48 bosons on Haldane's sphere at 2l = 14 with V₀, V₂, V₄ and V₆ repulsion

N = 48 bosons share the 15 orbitals of one Landau level on a sphere, a finite shell with l = 7. That is the value 2l = (1/3) N − 2 of the Read–Rezayi ν = 3 state. With n_m the number of pairs of angular momentum 2l − m (m even), and Haldane's pseudopotentials V_m as coefficients,
H = n₀ + 0.6 n₂ + 0.4 n₄ + 0.2 n₆.
Bound the ground-state energy E.

Bounds are rounded outwards (lower ones down, upper ones up), and the certificate's constant down. Gaps come from the printed numbers, and the shares of the excess are rounded to sum to 100%.

The 8 numbers n_m ≥ 0 sum to 1128. Spread evenly over the pair states they give 524.52, the mean energy of all 2.9×10¹³ states. The occupations 7 0 0 0 15 0 0 0 0 0 22 0 0 0 4 of the L_z orbitals give E ≤ 462.40. An unrestricted condensate (0.1 s) gives E ≤ 464.94. Gaps to the best upper bound are given as shares of the 62.12 gained below that mean.

Minimizing ⟨H⟩ over mean n_m, under conditions that every state obeys, bounds E from below. The rank-k density multipole has the square G_k = 48 + 2 Σ R_k(m) n_m ≥ 0, where the 6j symbol in R_k(m) = 15(−1)^m{7 7 14−m; 7 7 k} makes it a polynomial in x = (14 − m)(15 − m)/112 − 1: R₁ = x, R₂ = (336 x² + 3 x − 112)/221.
With G₁ alone, the minimum 401.43 has n₂ ≈ 669.05 and n₈ ≈ 458.95, where R₁ ≈ 0.393, −0.625 and G₁ = 0. Dually, with rounded multipliers, every V_m ≥ 0.3684 + 0.5895 R₁, and Σ R_k n_m ≥ −24, so E ≥ 1128·0.3684 − 24·0.5895 ≥ 401.40.
With G₁ and G₂ alone, the minimum 413.90 has n₀ ≈ 107.70, n₂ ≈ 510.33 and n₈ ≈ 509.96, where R₂ ≈ 0.669, −0.267, 0.079 and G₁ = G₂ = 0. Dually, again with rounded multipliers, every V_m ≥ 0.3824 + 0.6252 R₁ + 0.1053 R₂, so E ≥ 1128·0.3824 − 24·0.7305 ≥ 413.81.
With G₁, …, G₄ alone, the minimum 441.05 has n₀ ≈ 221.86, n₂ ≈ 144.63, n₄ ≈ 331.07 and n₈ ≈ 430.45, where R₄ ≈ 0.258, −0.180, 0.393, −0.431 and G₁ = G₂ = G₄ = 0.
With G₁, …, G₈ alone, the minimum 444.11 has n₀ ≈ 147.50, n₂ ≈ 329.87, n₄ ≈ 239.40, n₆ ≈ 14.66, n₈ ≈ 317.91 and n₁₂ ≈ 78.66, where R₇ ≈ 0.020, 0.354, −0.182, 0.261, −0.360, 0.133 and G₁ = G₂ = G₃ = G₄ = G₇ = 0.
Each row gives the bound, and the multipole that its minimum violates most, both from unrounded n_m.
conditions | E ≥ | gap | worst multipole | time
G_k, k ≤ 1 | 401.43 | 98% | G₄ = −588 | <1 ms
G_k, k ≤ 2 | 413.90 | 78% | G₄ = −519 | <1 ms
G_k, k ≤ 3 | 413.90 | 78% | G₄ = −519 | <1 ms
G_k, k ≤ 4 | 441.05 | 34% | G₇ = −272 | <1 ms
G_k, k ≤ 5 | 441.05 | 34% | G₇ = −272 | <1 ms
G_k, k ≤ 6 | 441.05 | 34% | G₇ = −272 | <1 ms
G_k, k ≤ 8 | 444.11 | 29% | G₁₀ = −92 | <1 ms
G_k, k ≤ 10 | 444.37 | 29% | all ≥ 0 | 1 ms

A rounded certificate for the full linear program subtracts
0.2834 G₁ + 0.0417 G₂ + 0.0058 G₃ + 0.0594 G₄ + 0.0205 G₇ + 0.0029 G₁₀
from H, leaving the constant −19.857600 and pair energies ≥ 0.411361. So E ≥ 1128·0.411361 − 19.857600 ≥ 444.15. The best trial state's excess of 18.25 over that sits, by unrounded values, in G₁ (50%), G₄ (17%), G₇ (16%) and G₂ (9%), with the other 8% in smaller terms. The unrounded certificate, which isn't printed, proves the stronger 444.37.

In all, 444.37 ≤ E ≤ 462.40, with the lower bound from the unrounded certificate.

The mean n_m at each optimum, and the structure factor from all the unrounded n_m (uncertified):
m | x | spread evenly | linear program | best trial
0 | 0.88 | 272.60 | 145.34 | 170.71
2 | 0.39 | 235.00 | 344.51 | 338.91
4 | −0.02 | 197.40 | 200.82 | 118.32
6 | −0.36 | 159.80 | 60.00 | 205.06
8 | −0.63 | 122.20 | 301.76 | 200.18
10 | −0.82 | 84.60 | 0 | 19.64
12 | −0.95 | 47.00 | 49.60 | 27.44
14 | −1.00 | 9.40 | 25.96 | 47.73
G_k/48 for k = 1, …, 12, linear program: 0, 0, 0, 0, 4.89, 8.36, 0, 7.79, 7.27, 0, 2.29, 7.35.
Best trial: 0.68, 0.80, 1.29, 1.09, 1.58, 10.17, 2.86, 6.09, 2.14, 3.45, 2.81, 7.85.

Adding ⟨H⟩ ≤ 462.4 and extremizing each quantity proves that every ground state has 136.41 ≤ ⟨n₀⟩ ≤ 365.80, ⟨n₂⟩ ≤ 414.37, ⟨G₆⟩ ≤ 707.30 and G₁ ≤ 63.6. As L(L + 1) = 56 G₁, its angular momentum is L ≤ 59, out of a possible 336.